Anticommutators of three-fermion operators for the Hubbard model on a graph of eight sites and ten bonds

The number of electrons is free. H is the hopping below for each spin, plus U(n↑ − ½)(n↓ − ½) on each site. Enclose the lowest eigenvalue E₀ for
  (a) the hopping (−4c₁†c₂ − 2c₂†c₃ − 3c₃†c₄ − 3c₄†c₅ − 2c₄†c₆ − 4c₄†c₇ − 3c₅†c₇ − 4c₆†c₇ − 2c₆†c₈ − 4c₇†c₈ + h.c.), with U = 8, 16, 8, 16, 8, 8, 8, 8 site by site
  (b) the hopping (−3c₁†c₂ − 3c₂†c₃ − 3c₃†c₄ − 3c₄†c₅ − 4c₄†c₆ − 4c₄†c₇ − c₅†c₇ − c₆†c₇ − c₆†c₈ − 4c₇†c₈ + h.c.), with U = 32
  (c) the hopping (−c₁†c₂ − 3c₂†c₃ − 2c₃†c₄ − c₄†c₅ − 2c₄†c₆ − 3c₄†c₇ − c₅†c₇ − c₆†c₇ − c₆†c₈ − 2c₇†c₈ + h.c.), with U = 24

Bounds are rounded outwards (lower ones down, upper ones up). Percentages come from the rounded numbers as printed.

(a) For the annihilator χ of one site and spin, let ζ = 2n − 1 for the opposite spin there. Let η be (U/8)ζχ plus each neighbour's annihilator times a share of that bond's hopping. Then η†η + ηη† is the number r², the sum of the squared coefficients. With A = rχ + η and B = rχ − η, A†A + BB† = 2r(r + K), where K is the site's shares of the bonds plus half its interaction. So K ≥ −r. Take
  at c₁, η = ζc₁ − c₂, r² = 1 + 1 = 2
  at c₂, η = 2ζc₂ − 3c₁ − (3/2)c₃, r² = 4 + 9 + 9/4 = 61/4
  at c₃, η = ζc₃ − (1/2)c₂ − (1/2)c₄, r² = 1 + 1/4 + 1/4 = 3/2
  at c₄, η = 2ζc₄ − (5/2)c₃ − (5/2)c₅ − (3/2)c₆ − 2c₇, r² = 4 + 25/4 + 25/4 + 9/4 + 4 = 91/4
  at c₅, η = ζc₅ − (1/2)c₄ − (1/2)c₇, r² = 1 + 1/4 + 1/4 = 3/2
  at c₆, η = ζc₆ − (1/2)c₄ − c₇ − c₈, r² = 1 + 1/4 + 1 + 1 = 13/4
  at c₇, η = ζc₇ − 2c₄ − (5/2)c₅ − 3c₆ − 3c₈, r² = 1 + 4 + 25/4 + 9 + 9 = 117/4
  at c₈, η = ζc₈ − c₆ − c₇, r² = 1 + 1 + 1 = 3
Each bond's two shares add up to its hopping, so H is the sum of the K over sites and spins, and E₀ ≥ −2(√2 + √61/2 + √6/2 + √91/2 + √6/2 + √13/2 + 3√13/2 + √3) = −2√2 − 2√3 − 2√6 − 4√13 − √61 − √91 ≥ −42.9634.

For an upper bound, use a product of dimers, between which hopping has mean 0. A dimer with hopping t and repulsions U and U′ has the ground-state energy −√(4t² + (U + U′)²/16), and a lone electron has −U/4. Take the dimers 1–2, 3–4 and 6–7, and one electron on each remaining site. Then E₀ ≤ −√(64 + 36) − √(36 + 36) − √(64 + 16) − 2 − 2 = −14 − 6√2 − 4√5 ≤ −31.4295.

Hence −42.9634 ≤ E₀ ≤ −31.4295, a gap of 101% of the trial energy's depth below the level of separate atoms (at −20).

(b) Take
  at c₁, η = 4ζc₁ − (3/2)c₂, r² = 16 + 9/4 = 73/4
  at c₂, η = 4ζc₂ − (3/2)c₁ − (3/2)c₃, r² = 16 + 9/4 + 9/4 = 41/2
  at c₃, η = 4ζc₃ − (3/2)c₂ − (3/2)c₄, r² = 16 + 9/4 + 9/4 = 41/2
  at c₄, η = 4ζc₄ − (3/2)c₃ − (3/2)c₅ − 2c₆ − 2c₇, r² = 16 + 9/4 + 9/4 + 4 + 4 = 57/2
  at c₅, η = 4ζc₅ − (3/2)c₄ − (1/2)c₇, r² = 16 + 9/4 + 1/4 = 37/2
  at c₆, η = 4ζc₆ − 2c₄ − (1/2)c₇ − (1/2)c₈, r² = 16 + 4 + 1/4 + 1/4 = 41/2
  at c₇, η = 4ζc₇ − 2c₄ − (1/2)c₅ − (1/2)c₆ − 2c₈, r² = 16 + 4 + 1/4 + 1/4 + 4 = 49/2
  at c₈, η = 4ζc₈ − (1/2)c₆ − 2c₇, r² = 16 + 1/4 + 4 = 81/4
So E₀ ≥ −2(√73/2 + √82/2 + √82/2 + √114/2 + √74/2 + √82/2 + 7√2/2 + 9/2) = −9 − 7√2 − √73 − √74 − 3√82 − √114 ≥ −73.8891.

Take the dimers 1–2, 4–6 and 7–8, and one electron on each remaining site. Then E₀ ≤ −√(36 + 256) − √(64 + 256) − √(64 + 256) − 8 − 8 = −16 − 16√5 − 2√73 ≤ −68.8650.

Hence −73.8891 ≤ E₀ ≤ −68.8650, a gap of 103% of the trial energy's depth below the level of separate atoms (at −64).

(c) Take
  at c₁, η = 3ζc₁ − (1/2)c₂, r² = 9 + 1/4 = 37/4
  at c₂, η = 3ζc₂ − (1/2)c₁ − (3/2)c₃, r² = 9 + 1/4 + 9/4 = 23/2
  at c₃, η = 3ζc₃ − (3/2)c₂ − c₄, r² = 9 + 9/4 + 1 = 49/4
  at c₄, η = 3ζc₄ − c₃ − (1/2)c₅ − c₆ − (3/2)c₇, r² = 9 + 1 + 1/4 + 1 + 9/4 = 27/2
  at c₅, η = 3ζc₅ − (1/2)c₄ − (1/2)c₇, r² = 9 + 1/4 + 1/4 = 19/2
  at c₆, η = 3ζc₆ − c₄ − (1/2)c₇ − (1/2)c₈, r² = 9 + 1 + 1/4 + 1/4 = 21/2
  at c₇, η = 3ζc₇ − (3/2)c₄ − (1/2)c₅ − (1/2)c₆ − c₈, r² = 9 + 9/4 + 1/4 + 1/4 + 1 = 51/4
  at c₈, η = 3ζc₈ − (1/2)c₆ − c₇, r² = 9 + 1/4 + 1 = 41/4
So E₀ ≥ −2(√37/2 + √46/2 + 7/2 + 3√6/2 + √38/2 + √42/2 + √51/2 + √41/2) ≥ −53.4033.

Take the dimers 2–3, 4–7 and 6–8, and one electron on each remaining site. Then E₀ ≤ −√(36 + 144) − √(36 + 144) − √(4 + 144) − 6 − 6 = −12 − 12√5 − 2√37 ≤ −50.9983.

Hence −53.4033 ≤ E₀ ≤ −50.9983, a gap of 80% of the trial energy's depth below the level of separate atoms (at −48).